Certified correlations of the spin-(1, ½) XXZ chain

Each cell n ∈ ℤ has spins aₙ and bₙ of lengths 1 and ½ (ħ = 1), and

H = Σₙ [aˣₙbˣₙ + aʸₙbʸₙ + bˣₙaˣₙ₊₁ + bʸₙaʸₙ₊₁ + 1.5 (aᶻₙbᶻₙ + bᶻₙaᶻₙ₊₁)].

Bound the mean of O = aᶻₙaᶻₙ₊₁, averaged over n, in every ground state, and then other correlations.

Bounds, including those on probabilities, are rounded outwards (lower ones down, upper ones up). Widths and probabilities come from the printed bounds.

The spectrum of O runs from −1 to 1. A matrix-product state of bond dimension χ = 32 has energy at most U = −1.82214 per cell. A ground state of H is a trial state for H + tΣₙO, so if that operator's energy is at least L(t), then t⟨O⟩ ≥ L(t) − U.

For t = 0.25, that operator is the sum of the translates of

K = 0.42 (aˣ₁bˣ₁ + aʸ₁bʸ₁) + 0.58 (aˣ₂bˣ₂ + aʸ₂bʸ₂) + 0.58 (bˣ₁aˣ₂ + bʸ₁aʸ₂) + 0.42 (bˣ₂aˣ₃ + bʸ₂aʸ₃) + 0.76 aᶻ₁bᶻ₁ + 0.74 aᶻ₂bᶻ₂ + 0.74 bᶻ₁aᶻ₂ + 0.76 bᶻ₂aᶻ₃ + 0.125 aᶻ₁aᶻ₂ + 0.125 aᶻ₂aᶻ₃.

The lowest sectors of K begin at −1.659 for total Sᶻ = 0, −1.658 for ±1 and −1.656 for ±2. So ⟨O⟩ ≥ (−1.659 + 1.82214)/0.25 ≥ 0.652.

For t = −0.5, take

K = 0.55 (aˣ₁bˣ₁ + aʸ₁bʸ₁) + 0.45 (aˣ₂bˣ₂ + aʸ₂bʸ₂) + 0.45 (bˣ₁aˣ₂ + bʸ₁aʸ₂) + 0.55 (bˣ₂aˣ₃ + bʸ₂aʸ₃) − 0.2 aᶻ₁bᶻ₁ + 1.7 aᶻ₂bᶻ₂ + 1.7 bᶻ₁aᶻ₂ − 0.2 bᶻ₂aᶻ₃ − 0.25 aᶻ₁aᶻ₂ − 0.25 aᶻ₂aᶻ₃.

The lowest sectors of K begin at −2.064 for total Sᶻ = 0, −2.139 for ±1 and −2.2633 for ±2. So ⟨O⟩ ≤ (−2.264 + 1.82214)/(−0.5) ≤ 0.884.

Averaged over translations, any state's density matrix on the consecutive sites a₁, b₁, a₂, b₂, a₃, b₃, a₄ (written a₁…a₄) has equal marginals on its first and last five spins. Minimizing the energy over all such matrices, at round values of t picked with hindsight from the optimization below, gives:

t | L(t) | ⟨O⟩
−0.1 | −1.9031 | ≤ 0.810
−0.05 | −1.8625 | ≤ 0.808
−0.02 | −1.83838 | ≤ 0.812
0.02 | −1.80668 | ≥ 0.773
0.05 | −1.7832 | ≥ 0.778
0.1 | −1.7447 | ≥ 0.774

With t optimized for each side, and shown rounded, the interval closes as follows. Each row rests on separate certificates, which are not printed. Widths are fractions of the operator's spectral range.

best cluster tried of each length, by L(0) | L(0) | best t (lower, upper) | ⟨O⟩ | width | time
a₁b₁a₂ | −1.881 | 0.225, −1.9 | 0.606 to 0.951 | 17% | 0.06 s
a₁…b₂ | −1.849 | 0.225, −0.56 | 0.606 to 0.875 | 13% | 0.09 s
a₁…a₃ | −1.8280 | 0.15, −0.23 | 0.718 to 0.841 | 6.2% | 0.2 s
a₁…b₃ | −1.8247 | 0.121, −0.145 | 0.748 to 0.824 | 3.8% | 0.3 s
a₁…a₄ | −1.82248 | 0.047, −0.051 | 0.778 to 0.806 | 1.4% | 5 s

Without any U, a₁…a₄ allows −1 to 1; with U = −1.49999 (χ = 1), −0.226 to 1; with U = −1.8195 (χ = 2), 0.750 to 0.831.

The same method bounds other means. The last two columns, from the density matrix that gives L(0) and from the trial state, are uncertified.

operator | spectral range | proved on a₁…a₄ | width | at L(0) | trial state
aˣₙbˣₙ + aʸₙbʸₙ | 1.414 | −0.323 to −0.294 | 2.1% | −0.309 | −0.308
aᶻₙbᶻₙ | 1 | −0.409 to −0.394 | 1.5% | −0.402 | −0.402
(aᶻₙ)² | 1 | 0.898 to 0.911 | 1.3% | 0.905 | 0.905
aᶻₙaᶻₙ₊₁ | 2 | 0.778 to 0.806 | 1.4% | 0.793 | 0.794
aˣₙaˣₙ₊₁ + aʸₙaʸₙ₊₁ | 2.828 | 0.109 to 0.131 | 0.78% | 0.119 | 0.116
bᶻₙbᶻₙ₊₁ | 0.5 | 0.153 to 0.165 | 2.4% | 0.159 | 0.159
bˣₙbˣₙ₊₁ + bʸₙbʸₙ₊₁ | 1 | 0.0443 to 0.0526 | 0.83% | 0.0484 | 0.0471
aᶻₙbᶻₙ₊₁ | 1 | −0.359 to −0.339 | 2.0% | −0.349 | −0.350
aˣₙbˣₙ₊₁ + aʸₙbʸₙ₊₁ | 1.414 | −0.052 to −0.025 | 1.9% | −0.038 | −0.033

These averages over n have consequences. The spin aₙ has z component 0 with mean probability 8.9 to 10.2%.